Alignment of CdBr₂ in 0.8 GW/cm²

Treat CdBr₂ as a rigid linear rotor with B = 0.5454 GHz. A nonresonant laser of 0.8 GW/cm², polarized linearly, acts on its polarizability anisotropy of 9.2 Å³ (B3LYP/def2-TZVPPD). The coupling is 0.3163 GHz per Å³·GW/cm². In units of B, rounded, with constants dropped and nuclear spin ignored,

H = J² − 4.27 cos²θ,

where θ is the angle between axis and field. The angular momentum J has projection M = 2 on the field. Bound the lowest energy E in this sector, and its ⟨cos²θ⟩. All claims are about this model, not about experiment.

Bounds, including derived ones and the tabulated min U and max U, are rounded outwards (lower ones down, upper ones up). Slacks come from the printed numbers.

Put c = cos θ and write the state's θ dependence as (1 − c²)f(c). Then H takes f to −(1 − c²)f″ + 6cf′ + (6 − 4.27c²)f. Dropping the derivatives gives E ≥ 1.73, from c = −1. The field-free state f = 1 has ⟨c⟩ = 0 and ⟨c²⟩ = 1/7, so E ≤ 5.39000.

For f = exp(∫W dc) the local energy is

U = 6 − 4.27c² + 6cW − (1 − c²)(W′ + W²),

and Barta's inequalities put E between its least and greatest values on [−1, 1]. The least is concave in W, so finding a good polynomial W is a convex problem.

W = 0.65c gives U = 5.35 − 0.1425c² + 0.4225c⁴, with minima 5.3380 at c = ±0.41.

W = 0.64853c − 0.0451c³ gives U ≈ 5.35147 − 0.015581c² + 0.073189c⁴ − 0.060531c⁶ + 0.002034c⁸, with minima 5.35055 at c = ±0.36 and 5.35058 at c = ±1.

W = 0.6484498c − 0.050312c³ + 0.00578c⁵ gives U ≈ 5.3515502 − 0.00040254c² + 0.00402876c⁴ − 0.01169699c⁶ + 0.01060898c⁸ − 0.00061502c¹⁰ + 3.341×10⁻⁵ c¹², with minima 5.3515380 at c = ±0.26 and 5.3515382 at c = ±0.71.

In the table, Ritz's upper bound uses a polynomial f of one degree more than W. Degree 25 gives E ≤ 5.35155320, which is 0.0384 below the field-free state's energy. Slack is the distance from min U up to that bound, relative to 0.0384. The moments are those of the dual optimum, an uncertified distribution on the lowest points of U.

degree of W | min U | slack | max U | Ritz | ⟨c²⟩ | time
1 | 5.337 | 38% | 5.63 | 5.351628 | 0.169 | 40 ms
3 | 5.3505 | 2.7% | 5.3562 | 5.35155323 | 0.162 | 60 ms
5 | 5.351538 | 0.040% | 5.3536 | 5.35155320 | 0.162 | 100 ms
7 | 5.3515521 | 0.0029% | 5.351576 | 5.35155320 | 0.162 | 100 ms

The state of degree 25 has ⟨c²⟩ = 0.162. Altogether 5.3515521 ≤ E ≤ 5.35155320, or about 2.919 GHz for CdBr₂. Ritz's bound is at least as close as Barta's in every row.

E is concave in the coupling x = 4.27 of cos²θ, with slope −⟨cos²θ⟩. Lower bounds on either side (each from its own W), with the Ritz bound at x (rounded up), therefore enclose the slope. W of degree 1 gives E ≥ 5.814 at x = 1.27 and E ≥ 4.794 at 7.27, so (5.814 − 5.352)/3 ≤ ⟨cos²θ⟩ ≤ (5.352 − 4.794)/3, or 0.154 ≤ ⟨cos²θ⟩ ≤ 0.186. W of degree 3 gives E ≥ 5.5103 at x = 3.27 and E ≥ 5.1853 at 5.27, so (5.5103 − 5.3516)/1 ≤ ⟨cos²θ⟩ ≤ (5.3516 − 5.1853)/1, or 0.1587 ≤ ⟨cos²θ⟩ ≤ 0.1663. W of degree 7 gives E ≥ 5.3563985 at x = 4.24 and E ≥ 5.3467013 at 4.3, so (5.3563985 − 5.3515532)/0.03 ≤ ⟨cos²θ⟩ ≤ (5.3515532 − 5.3467013)/0.03, or 0.16151 ≤ ⟨cos²θ⟩ ≤ 0.16173.

Gaps and ratios use the printed bounds unless stated. Intermediate decimals and uncertified values are each rounded from full precision. The final lower bound is the table's at degree 7.